Ising model on the hyperkagome lattice, with J₁, J₂″ and J₂‴

The infinite hyperkagome lattice has sites (1,−1,−1), (2,0,−1), (−1,1,−1), (1,0,0), (0,1,0), (−1,2,0), (−1,−1,1), (0,0,1), (2,2,1), (0,−1,2), (2,1,2), (1,2,2), repeated with periods (4,0,0), (0,4,0) and (0,0,4), with metric R² = x² + y² + z². Each site has a spin σ = ±1, and H = Σ J σᵢσⱼ, counting each pair once, with couplings labelled by symmetry class.

class | R² | example | pairs per site
1 | 2 | (1,0,0) to (0,1,0) | 2
2″ | 6 | (0,1,0) to (2,2,1) | 1
2‴ | 6 | (1,0,0) to (2,2,1) | 1

Bound the ground-state energy per site, E₀, for (J₁, J₂″, J₂‴) = (3, 2, 1), (−3, 2, 3), (2, 2, −1), (3, −3, 2) and (−4, 1, 1).

With spatial averages C = ⟨σᵢσⱼ⟩, the energy per site is E = 2J₁C₁ + J₂″C₂″ + J₂‴C₂‴. An inequality that holds in every state of a small cluster can be averaged over all the cluster's symmetry images. That makes it a linear constraint on these moments in any configuration, periodic or not. Below, a, b, c, … are the values on a cluster's sites, in order, and brackets give the classes of their pairs. Each step adds a constraint that the last optimum violates, and minimizes E again. The steps were picked from a wider search, with the final certificate known.

For (3, 2, 1), E = 6C₁ + 2C₂″ + C₂‴. Term by term, E ≥ −9 at the moments (C₁, C₂″, C₂‴) = (−1, −1, −1).
On the equilateral triangle a (1,0,0), b (0,1,0), c (0,0,1) [all pairs in class 1], ⟨(a+b+c)²⟩ = 3 + 6C₁ ≥ 1, as the sum is odd, so L₁ = 1 + 3C₁ ≥ 0. It was −2 at the last optimum; now linear programming gives E ≥ −5 at (−1/3, −1, −1).
On the equilateral triangle a (1,0,0), b (3,−1,1), c (2,1,2) [all pairs in class 2″], (a+b+c)² ≥ 1 gives L₂ = 1 + 3C₂″ ≥ 0. It was −2; now E ≥ −11/3 at (−1/3, −1/3, −1).
On (1,0,0), (0,1,0), (2,2,1) [ab in class 1; bc in 2″; ac in 2‴], (a+b+c)² ≥ 1 gives L₃ = 1 + C₁ + C₂″ + C₂‴ ≥ 0. It was −2/3; now E ≥ −3 at (−1/3, −1/3, −1/3).
The certificate is E + 3 = (5/3)L₁ + (1/3)L₂ + L₃, in which no term is negative. From above, a search of periodic cells suggests σ = −1 only where z ≡ 1 mod 2 (12-site cell). Per cell 16 of 24, 8 of 12 and 8 of 12 pairs are antiparallel, which matches the optimum, so E₀ = −3.
Relative to the ordering energy (a uniformly random configuration’s energy minus this one’s), 3, the gap went 200%, 67%, 22%, 0, and dropping one constraint reopens it to 111% (L₁), 22% (L₂) or 22% (L₃). For general couplings the multipliers are (2J₁ − J₂‴)/3 on L₁, (J₂″ − J₂‴)/3 on L₂ and J₂‴ on L₃. Varying J₂‴ alone, the proof holds for 0 ≤ J₂‴ ≤ 2. Below 0 the structure is beaten by σ = −1 only where 2x + z ≡ 0, 3 mod 4 (12-site cell), with moments (−1/3, −1/3, 1). Above 2 it is beaten by σ = −1 only at (1,0,0), (0,1,0), (3,2,0), (2,1,2), (0,3,2), (2,0,3), with periods (4,0,0), (0,4,0), (0,0,4) (12-site cell), with moments (−1/3, 1/3, −1).

For (−3, 2, 3), E = −6C₁ + 2C₂″ + 3C₂‴. With L₁ to L₃, E ≥ −29/3 at (1, −1/3, −1).
On the sites of L₃, (a−b+c)² ≥ 1 gives L₄ = 1 − C₁ − C₂″ + C₂‴ ≥ 0. It was −2/3; now E ≥ −23/3 at (1, −1/3, −1/3).
On a (−1,2,0), b (−2,2,1), c (−2,1,2), d (0,0,1), e (0,1,0) [ab, bc, de, ea in 1; cd in 2‴], one of a = b, b = c, c ≠ d, d = e, e = a must fail. Their failure rates obey 4(1 − C₁)/2 + (1 + C₂‴)/2 ≥ 1, or L₅ = 3 − 4C₁ + C₂‴ ≥ 0. It was −4/3; now E ≥ −19/3 at (5/9, −1/3, −7/9).
The certificate is E + 19/3 = (4/3)L₂ + 2L₄ + L₅. Take σ = −1 only at (2,2,−3), (2,1,−2), (1,2,−2), (2,0,−1), (3,1,−1), (1,3,−1), (1,0,0), (0,1,0), (0,0,1), (3,1,3), (0,1,4), (3,2,4), (0,0,5), (2,2,5), (3,3,5), (1,2,6), (0,3,6), (1,3,7), with periods (4,0,0), (0,4,0), (0,0,12) (36-site cell). Per cell 16 of 72, 24 of 36 and 32 of 36 pairs are antiparallel, which matches the optimum, so E₀ = −19/3.
Relative to the ordering energy, 19/3, the gap went 53%, 21%, 0, and dropping one constraint reopens it to 17% (L₂), 5.3% (L₄) or 21% (L₅). The simpler choice of σ = −1 only at (2,1,−2), (1,2,−2), (0,3,−2), (2,0,−1), (3,1,−1), (1,3,−1), (1,0,0), (0,1,0), (0,0,1), (3,2,4), (2,2,5), (3,3,5), with periods (4,0,0), (0,4,0), (0,0,8) (24-site cell) has moments (2/3, −1/3, −1/3), so the certificate's nonzero term is L₄ = 1/3, and it lies 2·(1/3) = 2/3 above the lower bound.

For (2, 2, −1), E = 4C₁ + 2C₂″ − C₂‴. With L₁ to L₅, E ≥ −3 at (−1/3, −1/3, 1).
The certificate is E + 3 = (4/3)L₁ + (2/3)L₂ + (1 − C₂‴). Take σ = −1 only where 2x + z ≡ 0, 3 mod 4 (12-site cell). Per cell 16 of 24, 8 of 12 and 0 of 12 pairs are antiparallel, which matches the optimum, so E₀ = −3.
Relative to the ordering energy, 3, dropping one constraint reopens the gap to 89% (L₁) or 44% (L₂). For general couplings the multipliers are 2J₁/3 on L₁, J₂″/3 on L₂ and −J₂‴ on (1 − C₂‴). Varying J₂″ alone, the proof holds for J₂″ ≥ 0.

For (3, −3, 2), E = 6C₁ − 3C₂″ + 2C₂‴. With L₁ to L₅, E ≥ −17/3 at (−1/3, 1, −1/3).
The certificate is E + 17/3 = (8/3)L₁ + 2L₄ + (1 − C₂″). Take σ = −1 only where 2x + z ≡ 0, 1 mod 4 (12-site cell). Per cell 16 of 24, 0 of 12 and 8 of 12 pairs are antiparallel, which matches the optimum, so E₀ = −17/3.
Relative to the ordering energy, 17/3, dropping one constraint reopens the gap to 94% (L₁) or 24% (L₄). As C₂‴ = −1/3 + (1/3)L₁ + L₄ − (1 − C₂″), any configuration within ε of E₀ has −1/3 − ε ≤ C₂‴ ≤ −1/3 + (1/2)ε.

For (−4, 1, 1), E = −8C₁ + C₂″ + C₂‴. With L₁ to L₅, E ≥ −22/3 at (1, −1/3, 1).
On the sites of L₃, (b+c−a)² ≥ 1 gives L₆ = 1 − C₁ + C₂″ − C₂‴ ≥ 0. It was −4/3; now E ≥ −94/15 at (11/15, −1/3, −1/15).
On a (2,0,−1), b (3,1,−1), c (1,3,−1), d (1,0,0), e (0,1,0), f (−1,2,0), g (3,2,0), k (3,−1,1), l (0,0,1), m (2,2,1), o (−1,3,1), p (0,−1,2), r (2,1,2), s (1,2,2), t (0,3,2), u (1,−1,3), v (2,0,3), w (−1,1,3), add these lines, whose means follow the arrows:
  −(ad + ef + gm + lp + rv + st) − 2(ab + bg + de + dl + el + fo + mr + ms + ot + pu + rs + uv) → −30C₁
  ce + cm + dk + dr + em + kr + ls + lw + sw → 9C₂″
  −(dm + es + lr) → −3C₂‴
  ar + dv + eg + fm + lt + ps − (cd + cs + ew + kl + km + rw) → 0, in a further class 4, with R² = 10
Over 2¹⁸ states the least sum is −24, so L₇ = 8 − 10C₁ + 3C₂″ − C₂‴ ≥ 0. It was −4/15; now E ≥ −130/21 at (5/7, −1/3, −1/7).
The certificate is E + 130/21 = (1/21)L₂ + (9/7)L₅ + (2/7)L₇. Take σ = −1 only at (2,1,−2), (2,0,−1), (3,1,−1), (1,0,0), (0,1,0), (−1,2,0), (3,2,0), (0,5,0), (0,0,1), (−2,2,1), (2,2,1), (−1,3,1), (0,4,1), (1,−2,2), (0,−1,2), (2,1,2), (1,2,2), (0,3,2), (1,−1,3), (2,0,3), (3,1,3), (1,3,3), (1,0,4), with periods (4,0,4), (0,4,4), (4,4,−8) (48-site cell). Per cell 12 of 96, 28 of 48 and 24 of 48 pairs are antiparallel, and the moments are (3/4, −1/6, 0), so −130/21 ≤ E₀ ≤ −37/6. The gap, (1/21)·(1/2) = 1/42, comes from L₂ = 1/2. The search did not close it.
Relative to the ordering energy, 37/6, the gap went 19%, 1.6%, 0.39%, and dropping one constraint widens it to 1.8% (L₂), 13% (L₅) or 1.6% (L₇). The simpler choice of σ = −1 only at (2,1,−2), (1,2,−2), (0,3,−2), (2,0,−1), (3,1,−1), (1,3,−1), (1,0,0), (0,1,0), (0,0,1), (3,2,4), (2,2,5), (3,3,5), with periods (4,0,0), (0,4,0), (0,0,8) (24-site cell) has moments (2/3, −1/3, −1/3), so the certificate's nonzero term is L₇ = 2/3, and it lies (2/7)·(2/3) = 4/21 above the lower bound.

The searches whose results were kept took 0.9 s.